The N1–C2 π bond order in NH₂CHCHCHNH from energy bounds alone

C₃H₆N₂ is the planar all-trans zigzag NH₂–CH–CH–CH–NH, numbered 1 to 5 in that order. Its chain bonds lie in the yz plane at ±30° to +y, with the even atoms towards +z, and all its angles are 120°, with the zigzag continued by the H on N5. It has N1–C2 = 1.37, C2–C3 = 1.36, C3–C4 = 1.45, C4–N5 = 1.28, N–H = 1.01 and C–H = 1.09 Å. Ĥ is the Coulomb Hamiltonian of 6 π electrons (32 more are frozen) in 5 orbitals: π₁² π₂² π₃² of Hartree–Fock (RHF) in cc-pVDZ, and the 2 virtual π combinations closest to the STO-3G space. Its rounded integrals define a finite-basis problem, not the continuum one. Energies are in mEh, with totals counted from E(RHF) = −225.969 Eh. The Fock levels are π₁ −514 (51% on N1), π₂ −437, π₃ −289 (39% on C3), π₄ 228 (36% on C2) and π₅ 394 (32% each on C3 and C4). Percentages are uncertified weights of orbitals on atoms and, below, of vectors in excitations i → a of the RHF determinant (only the largest are listed).

ψ is the lowest of 50 ¹A′ states (in Cs), and A is the N1–C2 π bond order, ½(u†v + v†u) summed over spin, for their atomic p_x orbitals u and v. Operators are projected on these states. Atomic orbitals are the valence STO-3G functions, projected on the active orbitals and Löwdin-orthogonalized. Enclose ⟨A⟩ in ψ from the concavity of the lowest energy of Ĥ + λA, using a sharp floor under the second level and these trial states, found anew at each λ in fixed orbitals: Ritz vectors in the Hartree–Fock determinant's Krylov spaces. Bounds are rounded outwards. Widths are taken from the printed bounds; other table entries, intermediate steps and diagnostics use unrounded values.

As exceptions, the worked example's bounds on ⟨A⟩, its δ, each λ* and ratios quoted in the text come from the printed numbers. The Ritz bound U is rounded up, and Temple's L down.

Shell by shell, RHF gives 2×0.3835 (π₁) + 2×0.0208 (π₂) − 2×0.1891 (π₃) ≈ 0.430. A's spectrum lies between A₋ = −1 and A₊ = 1. With ψ as a trial state, the lowest ¹A′ level of Ĥ + λ(A − 0.43) obeys E₀(λ) ≤ E₀(0) + λ(⟨A⟩ − 0.43). So ⟨A⟩ is enclosed by a Ritz bound U ≥ E₀(0) and Temple's L = E − σ²/(β − E) ≤ E₀(±λ), where E and σ are a trial state's mean energy and spread. β is the second level (at λ = 0, 83% π₃ → π₄) rounded down, and is proved by an untimed Cholesky factorization after lifting the lowest state. λ is in mEh.

Krylov 4 (4 functions) has U = −48.540. At λ = 50, L = −50.7977 − 21.980²/(286 + 50.7977) ≈ −52.233, so ⟨A⟩ ≥ 0.43 + (−52.233 + 48.540)/50 ≈ 0.356. At λ = −50, L = −48.5532 − 15.585²/(279 + 48.5532) ≈ −49.295, so ⟨A⟩ ≤ 0.43 + (−48.540 + 49.295)/50 ≈ 0.446.
λ | E | σ | β | L | ⟨A⟩
−200 | −60.164 | 17.1 | 253 | −61.104 | ≤ 0.493
−100 | −50.613 | 14.6 | 272 | −51.270 | ≤ 0.458
−50 | −48.553 | 15.6 | 279 | −49.295 | ≤ 0.446
−20 | −48.286 | 17.0 | 282 | −49.159 | ≤ 0.461
−10 | −48.369 | 17.6 | 283 | −49.299 | ≤ 0.506
0 | −48.540 | 18.2 | 284 | −49.535 | –
10 | −48.802 | 18.9 | 284 | −49.872 | ≥ 0.296
20 | −49.157 | 19.6 | 285 | −50.306 | ≥ 0.341
50 | −50.798 | 22.0 | 286 | −52.233 | ≥ 0.356
100 | −55.582 | 26.4 | 284 | −57.634 | ≥ 0.339
200 | −73.857 | 35.7 | 268 | −77.575 | ≥ 0.284

Summed over excited states, the uncertified curvature −E₀″(0) is χ = 2×0.278²/333 (83% π₃ → π₄) + 2×0.0861²/350 (20% π₃² → π₄²) + 2×0.242²/473 (44% π₃ → π₅) + 2×0.137²/510 (68% π₁ → π₄) + … ≈ 0.000926. If the uncertainty δ = U − L(0) = 0.995 and χ stayed constant, ±λ would give a width of 2δ/λ + χλ, which is least, 0.086, at λ* = √(1.990/0.000926) ≈ 46. Of the actual 0.090, rounding aside, about 52% comes from curvature, 29% from the errors of L and the rest from the error of U. Upper bounds E cannot replace L: doing so at λ = ±2 would claim [0.4075, 0.4093], and miss the true 0.4052.

For each trial space, trying round λ in a range set by λ*, the excitation gap and A's spread, and with the width in units of 0.0253, the distance from RHF's 0.4305 to the uncertified true 0.4052:
trial | dimension | ms each | δ | λ* | best λ tried | lower | upper | width
RHF | 1 | <0.1 | 140 | 550 | ±200 | −0.5 | A₊ | 59
Krylov 2 | 2 | <0.1 | 14 | 170 | 100, −200 | 0.19 | 0.59 | 16
Krylov 4 | 4 | 0.1 | 0.99 | 46 | ±50 | 0.356 | 0.446 | 3.6
Krylov 6 | 6 | 0.2 | 0.063 | 12 | ±10 | 0.394 | 0.416 | 0.87
Krylov 8 | 8 | 0.2 | 0.0033 | 2.7 | ±2 | 0.4026 | 0.4079 | 0.21

From Krylov 4 to Krylov 8, δ shrinks 300-fold and the width 17-fold. The RHF value, 0.43045, is first excluded by Krylov 6, and Krylov 8 proves that correlation in this space lowers ⟨A⟩ by 0.0225 to 0.0279. Of the uncertified shift, −0.0253, changes of occupation (chiefly π₁ −0.017, π₂ −0.050, π₃ −0.064, π₄ +0.083 and π₅ +0.047) supply −0.0109. The other −0.0144 is off-diagonal, A_pq times the density matrix, with its largest terms from π₃–π₄ (2×0.194×(−0.0555) ≈ −0.022), π₁–π₂ (2×0.131×0.0148 ≈ 0.0039) and π₂–π₄ (2×0.119×0.0159 ≈ 0.0038).

Varying C2–C3, with new orbitals, Krylov 8 gives:
C2–C3 | RHF value | β − U | δ | λ | lower | upper
1.20 Å | 0.377 | 369 | 0.0016 | ±2 | 0.3599 | 0.3633
1.36 Å | 0.43 | 333 | 0.0033 | ±2 | 0.4026 | 0.4079
1.50 Å | 0.478 | 293 | 0.0065 | ±5 | 0.4375 | 0.4451
1.60 Å | 0.514 | 261 | 0.010 | ±5 | 0.4631 | 0.4724

So ⟨A⟩ rises at each step from 1.20 Å to 1.60 Å.